Cutting planes from counting electrons and coupling spins: the valence electrons of AlCl⁺ at 3.25 Å

AlCl⁺, with its nuclei 3.25 Å apart along z. We keep 9 electrons in 8 localized ROHF/cc-pVDZ orbitals of the doublet, and freeze the other 20. Filled in the mean field: 1 = s(Cl), 2 = s(Al), 3 = px(Cl), 4 = py(Cl). Half filled: 5 = pz(Cl). Empty: 6 = px(Al), 7 = py(Al), 8 = pz(Al).

H = Σ h_pq E_pq + ½ Σ (pq|rs)(E_pq E_rs − δ_qr E_ps), where E_pq = a_p†a_q + b_p†b_q, and a and b annihilate up and down electrons. Our bounds are for this finite model, defined by these rounded integrals, with h_pq = h_qp, (pq|rs) = (qp|rs) = (rs|pq) and all others zero. Repulsion integrals under 3 were replaced by their mean field. All energies are in millihartree.
h11 = −4526, h22 = −2191, h33 = −3827, h44 = −3827, h55 = −3832, h66 = −1841, h77 = −1841, h88 = −2001, h12 = −47, h15 = 31, h18 = 135, h25 = 221, h28 = −228, h36 = 96, h47 = 96, h58 = −244
(11|11) = 583, (11|22) = 168, (11|33) = 532, (11|44) = 532, (11|55) = 528, (11|66) = 155, (11|77) = 155, (11|88) = 184, (22|22) = 369, (22|33) = 163, (22|44) = 163, (22|55) = 176, (22|66) = 321, (22|77) = 321, (22|88) = 323, (33|33) = 531, (33|44) = 473, (33|55) = 469, (33|66) = 153, (33|77) = 151, (33|88) = 177, (44|44) = 531, (44|55) = 469, (44|66) = 151, (44|77) = 153, (44|88) = 177, (55|55) = 524, (55|66) = 161, (55|77) = 161, (55|88) = 191, (66|66) = 312, (66|77) = 277, (66|88) = 277, (77|77) = 312, (77|88) = 277, (88|88) = 311
(13|13) = 115, (14|14) = 115, (15|15) = 115, (18|18) = 6, (25|25) = 9, (26|26) = 67, (27|27) = 67, (28|28) = 68, (34|34) = 29, (35|35) = 29, (45|45) = 29, (58|58) = 13, (67|67) = 18, (68|68) = 18, (78|78) = 18
(11|12) = 4, (11|18) = −28, (11|25) = −40, (11|28) = 32, (11|36) = −21, (11|47) = −21, (11|58) = 56, (22|15) = −26, (22|25) = 20, (22|28) = 7, (22|36) = 6, (22|47) = 6, (22|58) = −22, (33|12) = 3, (33|15) = 3, (33|18) = −23, (33|25) = −35, (33|28) = 30, (33|36) = −21, (33|47) = −17, (33|58) = 47, (44|12) = 3, (44|15) = 3, (44|18) = −23, (44|25) = −35, (44|28) = 30, (44|36) = −17, (44|47) = −21, (44|58) = 47, (55|12) = 4, (55|15) = 8, (55|18) = −20, (55|25) = −39, (55|28) = 33, (55|36) = −16, (55|47) = −16, (55|58) = 53, (66|15) = −21, (66|25) = 18, (66|28) = 4, (66|36) = 6, (66|47) = 5, (66|58) = −17, (77|15) = −21, (77|25) = 18, (77|28) = 4, (77|36) = 5, (77|47) = 6, (77|58) = −17, (88|15) = −28, (88|25) = 12, (88|36) = 4, (88|47) = 4, (88|58) = −19
(12|15) = −11, (12|28) = 4, (13|16) = −7, (13|26) = 6, (13|38) = −6, (13|68) = 4, (14|17) = −7, (14|27) = 6, (14|48) = −6, (14|78) = 4, (15|18) = 17, (15|28) = −10, (15|36) = −3, (15|47) = −3, (15|58) = 4, (18|58) = −5, (23|26) = 3, (23|35) = −3, (24|27) = 3, (24|45) = −3, (25|28) = −12, (25|58) = −7, (26|56) = 9, (27|57) = 9, (28|58) = 5, (35|38) = 4, (36|58) = −4, (45|48) = 4, (47|58) = −4

How far can a lower bound on the energy E of the lowest doublet be raised by linear inequalities that can be derived by hand, with no new matrix conditions? The variational 2-RDM (two-electron reduced density matrix) lower bound, or bootstrap, is a semidefinite program. Its unknowns are the one- and two-body moments (expectation values), and it minimizes ⟨H⟩ under conditions that the true state meets. The moments that it finds, the minimizer, need not be those of any state. They can be taken real, and averaged over spin rotations and the changes of orbitals' signs that leave H unchanged. For an open shell, averaging over rotations makes the program smaller but the bound weaker. We start with the sum rules ⟨N⟩ = 9, ⟨E_pq N⟩ = 9⟨E_pq⟩ and ⟨S²⟩ = ¾, and with ⟨O†O⟩ ≥ 0 for every O that removes two electrons (the P condition), adds two (Q) or moves one (G). At each step we try several further conditions, and keep the cheapest that gains at least two thirds as much as the best.

For orbital 1, say, α1 = a1†a1, β1 = b1†b1, α1′ = 1 − α1, n1 = E11, m1 = 2 − n1, S1 is its spin, and z1, s1 and d1 project on zero, single and double occupation. A configuration lists the number of electrons in each orbital. The upper bound comes from a truncated configuration-interaction (CI) trial state, here CISD (up to two electrons moved from 22212000), at −19890.310. Its main configurations, with their weights rounded down, are 22212000 95.0%, 20212020 1.5%, 20212200 1.5%, 20212002 1.3%, 22211001 0.13%, 21211020 0.10%. We build several such states with the help of full CI, which is affordable here, and pick one with a small error. Full CI also guides the search, by showing how much is left to gain. Numbers are computed in floating point unless they are called proved. Proved bounds are rounded outwards. Unproved energies and gains can be off by 1 in their last digit, as we round them so that they add up. Working uses the printed numbers, an expectation value given without working uses the unrounded moments, and a 0 may be a small number rounded.

Step 1. P, Q and G give −19893.757, which leaves a gap of 3.447. We show a few of the moments, rounded, in units of 10⁻⁴. We mostly pick ones that differ a lot from the trial state's, or that a test below depends on.
moment | meaning | trial state | minimizer
d8 | pz(Al) doubly occupied | 144 | 192
m3 | holes in px(Cl) | 1 | 4886
m4 | holes in py(Cl) | 9999 | 4886
m2n6 | holes in s(Al) times electrons in px(Al) | 624 | 759
m2n8 | holes in s(Al) times electrons in pz(Al) | 559 | 759
S5·S8 | spin correlation of pz(Cl) and pz(Al) | −8 | −50
E85 | an electron from pz(Cl) to pz(Al) | −429 | −683
Against the trial state, the minimizer changes the terms of H that move no electrons by +6.48. Among the others, it saves most on moving an electron from pz(Cl) to pz(Al) (−1.93), then a pair from s(Al) to pz(Al) (−1.90), then a pair from s(Al) to px(Al) (−1.36).

To find the numbered tests, we scan thousands of simple inequalities at the minimizer, and pick a few that it breaks, favouring short ones with a large estimated gain.

(1) While pz(Al) holds one electron, the other orbitals have spin 0 or 1, to make ½ in all. Then S8·S = ½(S² + S8² − (S − S8)²) is ¾ or −¼. So S8·S ≥ −¼ s8.
⟨S8·S⟩ = ⟨¾ s8 + S1·S8 + S2·S8 + S3·S8 + S4·S8 + S5·S8 + S6·S8 + S7·S8⟩ = ¾(46) + (−1) + (−1) + (−29) + (−29) + (−50) + 2 + 2 = −71.5
⟨¼ s8 + S8·S⟩ = ¼(46) + (−71.5) = −60, which is impossible. The trial state gives 1.2.

(2) X = β6 + β7 + α8 − α2′ takes integer values, so X(X − 1) ≥ 0.
⟨½X(X − 1)⟩ = ⟨α2′ − α2′β6 − α2′β7 − α2′α8 + β6β7 + β6α8 + β7α8⟩ = 516 − 190 − 190 − 190 + 1 + 17 + 17 = −19, which is impossible. The trial state gives 1.

(3) X = m3 + m4 + m5 − 1, or 5 less the electrons in px(Cl), py(Cl) and pz(Cl), takes integer values, so X² ≥ X.
⟨X⟩ = ⟨m3 + m4 + m5 − 1⟩ = 4886 + 4886 + 416 − 10000 = 188
⟨X²⟩ = ⟨1 − m3 − m4 − m5 + 2 z3 + 2 z4 + 2 z5 + 2 m3m4 + 2 m3m5 + 2 m4m5⟩ = 10000 − 4886 − 4886 − 416 + 2(2) + 2(2) + 2(23) + 2(7) + 2(65) + 2(65) = 140
⟨½X(X − 1)⟩ = ½(140) − ½(188) = −24, which is impossible. The trial state gives 5. Mixing in 24/29 ≈ 83% of the trial state would repair it, so alone it can close at most that much of the gap.

A condition's cost is its number of Lagrange multipliers: one for an equation or inequality, and r(r + 1)/2 for each spin block with r rows, which makes 6304 for P, Q and G. Its gain is the rise in the bound when we add it and solve again.
condition | cost | gain
(1) alone | 1 | 0.062
(2) alone | 1 | 0.193
(3) alone | 1 | 0.095
(1) for every choice of orbitals | 8 | 0.108
(3) for every choice of orbitals | 56 | 0.095
We keep (2) alone, and the gap falls to 3.254.

Step 2.
moment | meaning | trial state | minimizer
d8 | pz(Al) doubly occupied | 144 | 184
m4 | holes in py(Cl) | 9999 | 4860
S2·S3 | spin correlation of s(Al) and px(Cl) | 0 | 89
S2·S4 | spin correlation of s(Al) and py(Cl) | 0 | 89
E85 | an electron from pz(Cl) to pz(Al) | −429 | −723

(4) The spin of py(Cl) can couple to s(Al) only while that holds one electron, and S2·S4 is −¾ in a singlet and ¼ in a triplet. So S2·S4 ≤ ¼ s2.
⟨¼ s2 − S2·S4⟩ = ¼(73) − 89 ≈ −71, which is impossible. The trial state gives 8.3.

(5) W = 2 S5·S8 + S3·S8 vanishes unless pz(Al) has an unpaired electron. If only orbital 5 has one too, W ≥ −3/2, and if only 3 has, W ≥ −¾. If both have, W is ¾ in the quartet and −¾ ± ½√3 in the doublets. So, rounding down, W ≥ −(13/8) s8.
⟨(13/8) s8 + 2 S5·S8 + S3·S8⟩ = (13/8)(60) + 2(−70) + (−27) = −69.5, which is impossible. The trial state gives 20.8. So alone it can close at most 69.5/90.3 ≈ 77% of the gap.

(6) X = α2′ + β3′ + β4′ − β2′ takes integer values, so X(X − 1) ≥ 0.
⟨½X(X − 1)⟩ = ⟨β2′ − α2′β2′ + α2′β3′ − β2′β3′ + α2′β4′ − β2′β4′ + β3′β4′⟩ = 515 − 479 + 70 − 130 + 70 − 130 + 2 = −82, which is impossible. The trial state gives 17.3. So alone it can close at most 82/99.3 ≈ 83% of the gap.

condition | cost | gain
(4) alone | 1 | 0.019
(5) alone | 1 | 0.071
(6) alone | 1 | 0.048
(3) alone | 1 | 0.000
(1) for every choice of orbitals | 8 | 0.168
(4) for every choice of orbitals | 56 | 0.066
(6) for every choice of orbitals | 168 | 0.048
(5) for every choice of orbitals | 336 | 0.146
The last addition has cut the gain of (3) from 0.095 to 0.000. We keep (1) for every choice of orbitals, and the gap falls to 3.086.

Step 3.
moment | meaning | trial state | minimizer
d8 | pz(Al) doubly occupied | 144 | 184
m3 | holes in px(Cl) | 1 | 4887
m4 | holes in py(Cl) | 9999 | 4887
m2n8 | holes in s(Al) times electrons in pz(Al) | 559 | 740
E85 | an electron from pz(Cl) to pz(Al) | −429 | −731

(7) X = α6 + α7 + β8 − α2′ takes integer values, so X(X − 1) ≥ 0.
⟨½X(X − 1)⟩ = ⟨α2′ − α2′α6 − α2′α7 − α2′β8 + α6α7 + α6β8 + α7β8⟩ = 515 − 183 − 183 − 188 + 1 + 16 + 16 = −6, which is impossible. The trial state gives 4.2. So alone it can close at most 6/10.2 ≈ 59% of the gap.

(8) The spin of pz(Cl) can couple to pz(Al) only while that holds one electron. So S5·S8 ≥ −¾ s8.
⟨¾ s8 + S5·S8⟩ = ¾(66) + (−66) = −16.5, which is impossible. The trial state gives 9. So alone it can close at most 16.5/25.5 ≈ 65% of the gap.

A triangle inequality says that the probabilities of an occupation pattern on three spin orbitals and of its opposite have a nonnegative sum.
condition | cost | gain
(7) alone | 1 | 0.034
(8) alone | 1 | 0.009
(5) alone | 1 | 0.012
(8) for every choice of orbitals | 56 | 0.010
(5) for every choice of orbitals | 336 | 0.013
all triangle inequalities | 1120 | 0.025
We keep (7) alone, and the gap falls to 3.052.

In one more step we solve with 4 conditions, but the one that we would keep narrows the gap by under 1%. We stop without it.

Erdahl's T1 condition is ⟨O†O + OO†⟩ ≥ 0 for any sum O of products of three annihilators. The three-body terms cancel. T2 is like T1, but for products of a creator followed by two annihilators. T2′ extends T2 by letting each of its two squares add its own single annihilators, on any of the same orbitals, to O.
These three additions cost 10, and close 11% of the gap. Leaving out each addition in turn would lose 0.042, 0.181 and 0.034. For comparison, P, Q and G would leave 1.944 with all of T1 at a cost of 15792, or 0.200 with all of T2′ at a cost of 164856. On top of all of T2′, our inequalities would add next to nothing.

For the member of the multiplet with Sz = S, which S₊ annihilates, instead of the average over rotations, P, Q and G alone would cost 18200 and leave an energy gap of 2.332.

For the conditions that we kept, the Lagrange multipliers write H as a constant plus terms with nonnegative expectation values (a sum-of-squares certificate, too long to print). Rounding them and the trial state, checking in exact arithmetic and rounding the result outwards proves −19893.362 ≤ E ≤ −19890.309.
Evaluating the certificate in the trial state shows where the remaining gap is, rounded so as to add up: 0.266 in P, 1.085 in Q, 1.637 in G, 0.011 in (2), 0.007 in (1) for every choice of orbitals and 0.046 in (7). Full CI gives −19890.395, so 0.085 of the gap is the trial state's own error.